A lower bound worked in full for sulfur difluoride (SF₂) with S–F at 3.2 Å, (4e, 4o)

The model geometry is C2v, with these bond lengths in Å: each S–F 1.61. Angle: F1–S–F2 99°. From there S–F1 and S–F2 are set to 3.2 Å, the pieces moving rigidly. H is the Coulomb Hamiltonian of 4 electrons in the 4 natural orbitals of a ¹A₁ CASSCF/cc-pVDZ solution, with 15 inner orbitals (7 a₁, 1 a₂, 3 b₁, 4 b₂) kept full.

Orbitals (C2v labels; main atomic weights):
1 (b₂), 2 (a₁): σ(S–F); F 2p 52%, S 3p 48%
3 (a₁), 4 (b₂): σ*(S–F); S 3p 52%, F 2p 48%

With E_pq = Σ_σ a†_pσ a_qσ, and leaving out the constant energy of the nuclei and inner orbitals, H = Σ h_pq E_pq + ½ Σ (pq|rs)(E_pq E_rs − δ_qr E_ps). The integrals below, rounded to whole millihartrees (mEh), define this finite model, whose lower bounds say nothing about the continuum. Those not related to them by permutation symmetry are zero.
h₁₁ = −1267, h₂₂ = −1261, h₃₃ = −1234, h₄₄ = −1233, h₁₄ = −23, h₂₃ = 26
(11|11) = 333, (22|22) = 332, (33|33) = 343, (44|44) = 344, (11|22) = 321, (11|33) = 324, (11|44) = 338, (22|33) = 337, (22|44) = 324, (33|44) = 329
(12|12) = 117, (13|13) = 108, (14|14) = 167, (23|23) = 168, (24|24) = 108, (34|34) = 113
(11|14) = 15, (11|23) = −29, (12|13) = −99, (12|24) = 99, (12|34) = −115, (13|24) = −108, (13|34) = 97, (14|22) = 27, (14|23) = −154, (14|33) = 21, (14|44) = 7, (22|23) = −15, (23|33) = −7, (23|44) = −22, (24|34) = −97

Enclose its lowest singlet energy E by a trial state and a certificate short enough to check.

Energy bounds are rounded outwards (lower ones down, upper ones up), and floors on eigenvalues and the certificate's constant are rounded down. Gaps come from the printed energies.

The determinant Φ with occupations |2200⟩ has E₀ = 2h₁₁ + 2h₂₂ + (11|11) + (22|22) + 4(11|22) − 2(12|12) = −3341. These orthogonal functions have its spin:
E₃₂²Φ/2, with coupling to Φ (23|23) = 168, lies −2h₂₂ + 2h₃₃ − (22|22) + (33|33) − 4(11|22) + 4(11|33) + 2(12|12) − 2(13|13) = 95 above it
E₃₁E₄₂Φ, with squared norm 4 and coupling to Φ 4(13|24) − 2(14|23) = −124
E₄₁²Φ/2, with coupling to Φ (14|14) = 167
E₃₁²E₄₂²Φ/4, with coupling to Φ 0
E₄₂²Φ/2, with coupling to Φ (24|24) = 108
On Φ and these, H − E₀ has the lower triangle [0; 168, 95; −124, 538, 1010; 167, 0, 538, 109; 0, 167, −124, 168, 184; 108, 113, −202, 117, 108, 36]. The coefficients 1, −1.24, 0.59, −1.21, 0.7, 0.46 give E ≤ −3341 − 2644.2569/6.0957 ≤ −3774.79. Full CI, which is numerically exact, gives E ≤ −3808.090, so the correlation energy E₀ − E is 467.090 mEh.

On 4 electrons, H is a sum over pairs of K = (h + h′)/3 + v, where h and h′ act on the pair's two electrons and v is their repulsion. A singlet has on average 3 singlet and 3 triplet pairs. Each costs at least K's lowest eigenvalue for its spin (the D condition). The normalized pair 11 has 2×(−1267)/3 + 333 = −511.7, and 12 has (−1267 − 1261)/3 + 321 ± 117. Here are K's blocks, as rounded lower triangles, each with a floor on its eigenvalues that was proved by exact elimination.
Singlet 11, 14, 22, 23, 33, 44: [−511.7; 10.4, −328.3; 117.0, 140.0, −508.7; −140.0, −223.0, −9.0, −326.7; 108.0, 137.2, 168.0, 2.4, −479.7; 167.0, −0.9, 108.0, −137.2, 113.0, −478.0] ≥ −741.6
Singlet 12, 13, 24, 34: [−404.7; −119.3, −401.7; 118.3, −269.0, −399.3; −262.0, 110.3, −110.3, −380.3] ≥ −669.6
Triplet 12, 13, 24, 34: [−638.7; 78.7, −617.7; 79.7, 39.0, −615.3; 46.0, 83.7, 83.7, −606.3] ≥ −740.9
Triplet 14, 23: [−662.3; −7.0, −662.7] ≥ −669.6
So E ≥ −3×741.6 − 3×740.9 = −4447.5, a gap of 137% of the correlation energy.

Holes give the Q condition. The full shell has the Fock elements F₁₁ = −1267 + 333 + 2×321 − 117 + 2×324 − 108 + 2×338 − 167 = 640, F₂₂ = −1261 + 332 + 2×321 − 117 + 2×337 − 168 + 2×324 − 108 = 642, F₃₃ = −1234 + 343 + 2×324 − 108 + 2×337 − 168 + 2×329 − 113 = 700, F₄₄ = −1233 + 344 + 2×338 − 167 + 2×324 − 108 + 2×329 − 113 = 705, F₁₄ = −101 and F₂₃ = 98, and the energy tr(h + F) = −2308. Its 4 holes have −F for h and the same repulsion, and form 3 singlet and 3 triplet pairs.
Singlet 11, 14, 22, 23, 33, 44: [−93.7; 68.8, 56.7; 117.0, 140.0, −96.0; −140.0, −223.0, −67.4, 57.7; 108.0, 137.2, 168.0, −56.1, −123.7; 167.0, 57.5, 108.0, −137.2, 113.0, −126.0] ≥ −293.5
Singlet 12, 13, 24, 34: [10.7; −160.7, −14.7; 159.7, −269.0, −17.0; −262.0, 151.7, −151.7, −26.3] ≥ −284.9
Triplet 12, 13, 24, 34: [−223.3; 37.3, −230.7; 38.3, 39.0, −233.0; 46.0, 42.3, 42.3, −252.3] ≥ −293.0
Triplet 14, 23: [−277.3; −7.0, −278.3] ≥ −284.9
So E ≥ −2308 − 3×293.5 − 3×293.0 = −4067.5, a gap of 56%.

Subtracting squares first does better. Let γ_pq = ⟨E_pq⟩ and Γ_pq,rs = Σ_στ ⟨a†_pσ a†_qτ a_sτ a_rσ⟩ = Γ_qp,sr = Γ_rs,pq in a real state, so that ⟨H⟩ = Σ h_pq γ_pq + ½ Σ (pr|qs) Γ_pq,rs. ‖B‖² is ⟨B†B⟩ summed over any spin components, and P†_pq = a†_p↑a†_q↓ + a†_q↑a†_p↓ (one term if p = q).
s₁ = ‖P†₂₄ − P†₁₃ + 0.95P†₁₂ − 0.93P†₃₄‖² = 7.5348 − 1.9025γ₁₁ − 1.9025γ₂₂ − 1.8649γ₃₃ − 1.8649γ₄₄ − 3.76γ₁₄ + 3.76γ₂₃ + 0.9025Γ₁₂,₁₂ + 0.9025Γ₁₂,₂₁ + Γ₁₃,₁₃ + Γ₁₃,₃₁ + Γ₂₄,₂₄ + Γ₂₄,₄₂ + 0.8649Γ₃₄,₃₄ + 0.8649Γ₃₄,₄₃ − 1.9Γ₁₂,₁₃ + 1.9Γ₁₂,₂₄ − 1.9Γ₁₂,₃₁ − 1.767Γ₁₂,₃₄ + 1.9Γ₁₂,₄₂ − 1.767Γ₁₂,₄₃ − 2Γ₁₃,₂₄ + 1.86Γ₁₃,₃₄ − 2Γ₁₃,₄₂ + 1.86Γ₁₃,₄₃ − 1.86Γ₂₄,₃₄ − 1.86Γ₂₄,₄₃
s₂ = ‖E₁₄ − 0.9E₂₃ − 0.78E₃₂ + 0.7E₄₁‖² = 0.49γ₁₁ + 0.6084γ₂₂ + 0.81γ₃₃ + γ₄₄ + 1.49Γ₁₄,₄₁ + 1.4184Γ₂₃,₃₂ + 1.4Γ₁₁,₄₄ − 2.82Γ₁₂,₄₃ − 2.892Γ₁₃,₄₂ + 1.404Γ₂₂,₃₃
s₃ = ‖E₁₂ − 0.94E₄₃ + 0.89E₂₁‖² = 0.7921γ₁₁ + γ₂₂ + 0.8836γ₃₃ + 1.7921Γ₁₂,₂₁ + 0.8836Γ₃₄,₄₃ + 1.78Γ₁₁,₂₂ − 1.88Γ₁₃,₂₄ − 1.6732Γ₁₄,₂₃
s₄ = ‖P†₂₃ − 0.67P†₁₄ − 0.53P†₁₁ − 0.36P†₄₄‖² = 3.3083 − 0.7298γ₁₁ − γ₂₂ − γ₃₃ − 0.5785γ₄₄ − 1.1926γ₁₄ + 0.14045Γ₁₁,₁₁ + 0.4489Γ₁₄,₁₄ + 0.4489Γ₁₄,₄₁ + Γ₂₃,₂₃ + Γ₂₃,₃₂ + 0.0648Γ₄₄,₄₄ + 0.7102Γ₁₁,₁₄ − 1.06Γ₁₁,₂₃ + 0.1908Γ₁₁,₄₄ − 1.34Γ₁₄,₂₃ − 1.34Γ₁₄,₃₂ + 0.4824Γ₁₄,₄₄ − 0.72Γ₂₃,₄₄
s₅ = ‖P†₁₄ − 0.68P†₂₃ + 0.56P†₂₂ + 0.37P†₃₃‖² = 3.3753 − γ₁₁ − 0.776γ₂₂ − 0.5993γ₃₃ − γ₄₄ + 1.2648γ₂₃ + Γ₁₄,₁₄ + Γ₁₄,₄₁ + 0.1568Γ₂₂,₂₂ + 0.4624Γ₂₃,₂₃ + 0.4624Γ₂₃,₃₂ + 0.06845Γ₃₃,₃₃ + 1.12Γ₁₄,₂₂ − 1.36Γ₁₄,₂₃ − 1.36Γ₁₄,₃₂ + 0.74Γ₁₄,₃₃ − 0.7616Γ₂₂,₂₃ + 0.2072Γ₂₂,₃₃ − 0.5032Γ₂₃,₃₃
s₆ = ‖P†₁₃ + 0.86P†₂₄ + 0.1P†₁₂ − 0.05P†₃₄‖² = 3.5042 − 1.01γ₁₁ − 0.7496γ₂₂ − 1.0025γ₃₃ − 0.7421γ₄₄ − 0.072γ₁₄ − 0.114γ₂₃ + 0.01Γ₁₂,₁₂ + 0.01Γ₁₂,₂₁ + Γ₁₃,₁₃ + Γ₁₃,₃₁ + 0.7396Γ₂₄,₂₄ + 0.7396Γ₂₄,₄₂ + 0.0025Γ₃₄,₃₄ + 0.0025Γ₃₄,₄₃ + 0.2Γ₁₂,₁₃ + 0.172Γ₁₂,₂₄ + 0.2Γ₁₂,₃₁ − 0.01Γ₁₂,₃₄ + 0.172Γ₁₂,₄₂ − 0.01Γ₁₂,₄₃ + 1.72Γ₁₃,₂₄ − 0.1Γ₁₃,₃₄ + 1.72Γ₁₃,₄₂ − 0.1Γ₁₃,₄₃ − 0.086Γ₂₄,₃₄ − 0.086Γ₂₄,₄₃

In ⟨H⟩ − 108.2s₁ − 31s₂ − 7.4s₃ − 55.1s₄ − 47s₅ − 1.4s₆, these coefficients change:
constant: −7.5348×108.2 − 3.3083×55.1 − 3.3753×47 − 3.5042×1.4 ≥ −1161.1
γ₁₁: −1267 + 1.9025×108.2 − 0.49×31 − 0.7921×7.4 + 0.7298×55.1 + 47 + 1.01×1.4 ≈ −993.58
γ₂₂: −1261 + 1.9025×108.2 − 0.6084×31 − 7.4 + 55.1 + 0.776×47 + 0.7496×1.4 ≈ −988.79
γ₃₃: −1234 + 1.8649×108.2 − 0.81×31 − 0.8836×7.4 + 55.1 + 0.5993×47 + 1.0025×1.4 ≈ −979.2
γ₄₄: −1233 + 1.8649×108.2 − 31 + 0.5785×55.1 + 47 + 0.7421×1.4 ≈ −982.3
γ₁₄: −46 + 3.76×108.2 + 1.1926×55.1 + 0.072×1.4 ≈ 426.65
γ₂₃: 52 − 3.76×108.2 − 1.2648×47 + 0.114×1.4 ≈ −414.12
Γ₁₁,₁₁: 166.5 − 0.14045×55.1 ≈ 158.76
Γ₁₂,₁₂: 321 − 0.9025×108.2 − 0.01×1.4 ≈ 223.34
Γ₁₂,₂₁: 117 − 0.9025×108.2 − 1.7921×7.4 − 0.01×1.4 ≈ 6.07
Γ₁₃,₁₃: 324 − 108.2 − 1.4 = 214.4
Γ₁₃,₃₁: 108 − 108.2 − 1.4 = −1.6
Γ₁₄,₁₄: 338 − 0.4489×55.1 − 47 ≈ 266.27
Γ₁₄,₄₁: 167 − 1.49×31 − 0.4489×55.1 − 47 ≈ 49.08
Γ₂₂,₂₂: 166 − 0.1568×47 ≈ 158.63
Γ₂₃,₂₃: 337 − 55.1 − 0.4624×47 ≈ 260.17
Γ₂₃,₃₂: 168 − 1.4184×31 − 55.1 − 0.4624×47 ≈ 47.2
Γ₂₄,₂₄: 324 − 108.2 − 0.7396×1.4 ≈ 214.76
Γ₂₄,₄₂: 108 − 108.2 − 0.7396×1.4 ≈ −1.24
Γ₃₃,₃₃: 171.5 − 0.06845×47 ≈ 168.28
Γ₃₄,₃₄: 329 − 0.8649×108.2 − 0.0025×1.4 ≈ 235.41
Γ₃₄,₄₃: 113 − 0.8649×108.2 − 0.8836×7.4 − 0.0025×1.4 ≈ 12.88
Γ₄₄,₄₄: 172 − 0.0648×55.1 ≈ 168.43
Γ₁₁,₁₄: 30 − 0.7102×55.1 ≈ −9.13
Γ₁₁,₂₂: 117 − 1.78×7.4 ≈ 103.83
Γ₁₁,₂₃: −198 + 1.06×55.1 ≈ −139.59
Γ₁₁,₄₄: 167 − 1.4×31 − 0.1908×55.1 ≈ 113.09
Γ₁₂,₁₃: −58 + 1.9×108.2 − 0.2×1.4 = 147.3
Γ₁₂,₂₄: 198 − 1.9×108.2 − 0.172×1.4 ≈ −7.82
Γ₁₂,₃₁: −198 + 1.9×108.2 − 0.2×1.4 = 7.3
Γ₁₂,₃₄: −216 + 1.767×108.2 + 0.01×1.4 ≈ −24.8
Γ₁₂,₄₂: 54 − 1.9×108.2 − 0.172×1.4 ≈ −151.82
Γ₁₂,₄₃: −308 + 1.767×108.2 + 2.82×31 + 0.01×1.4 ≈ −29.38
Γ₁₃,₂₄: −230 + 2×108.2 + 1.88×7.4 − 1.72×1.4 ≈ −2.1
Γ₁₃,₃₄: 194 − 1.86×108.2 + 0.1×1.4 ≈ −7.11
Γ₁₃,₄₂: −308 + 2×108.2 + 2.892×31 − 1.72×1.4 ≈ −4.36
Γ₁₃,₄₃: 42 − 1.86×108.2 + 0.1×1.4 ≈ −159.11
Γ₁₄,₂₂: 198 − 1.12×47 = 145.36
Γ₁₄,₂₃: −230 + 1.6732×7.4 + 1.34×55.1 + 1.36×47 ≈ −79.86
Γ₁₄,₃₂: −216 + 1.34×55.1 + 1.36×47 ≈ −78.25
Γ₁₄,₃₃: 194 − 0.74×47 = 159.22
Γ₁₄,₄₄: 14 − 0.4824×55.1 ≈ −12.58
Γ₂₂,₂₃: −30 + 0.7616×47 ≈ 5.8
Γ₂₂,₃₃: 168 − 1.404×31 − 0.2072×47 ≈ 114.74
Γ₂₃,₃₃: −14 + 0.5032×47 ≈ 9.65
Γ₂₃,₄₄: −194 + 0.72×55.1 ≈ −154.33
Γ₂₄,₃₄: −44 + 1.86×108.2 + 0.086×1.4 ≈ 157.37
Γ₂₄,₄₃: −194 + 1.86×108.2 + 0.086×1.4 ≈ 7.37
Sharing each, unrounded, among its equal moments gives new integrals, and a new K.
Singlet 11, 14, 22, 23, 33, 44: [−344.86; 94.10, −343.28; 103.83, 102.79, −341.93; −98.71, −79.06, −93.51, −348.63; 108.00, 112.59, 114.74, −90.78, −316.23; 113.09, 91.67, 108.00, −109.13, 113.00, −318.01] ≥ −449.29
Singlet 12, 13, 24, 34: [−431.38; 8.28, −444.79; −8.71, −3.23, −443.50; −27.09, −12.00, 13.35, −405.54] ≥ −449.21
Triplet 12, 13, 24, 34: [−443.53; 0.98, −441.59; 0.89, 1.13, −441.03; 2.29, 4.89, 5.98, −431.29] ≥ −444.63
Triplet 14, 23: [−441.44; −0.81, −443.02] ≥ −443.37
So E ≥ −1161.1 − 3×449.29 − 3×444.63 = −3842.86, a gap of 7.4%, and with the short trial state −3842.86 ≤ E ≤ −3774.79.

What each square buys, with the weights optimized afresh each time:
square | E ≥ with those up to it | E ≥ with all but it
s₁ | −4027 | −4151
s₂ | −3917.2 | −4004.3
s₃ | −3888.6 | −3890.1
s₄ | −3884.5 | −3887.1
s₅ | −3841.2 | −3884.5
s₆ | −3841.1 | −3841.2

A semidefinite program over all squares of aa, a†a† and a†a (DQG) certifies −3809.264 (a gap of 0.25%, in 0.02 s). Adding T1 and T2′, the sums of two squares of cubic operators whose three-electron terms cancel, gives −3808.135 (a gap of 0.0096%, in 0.05 s).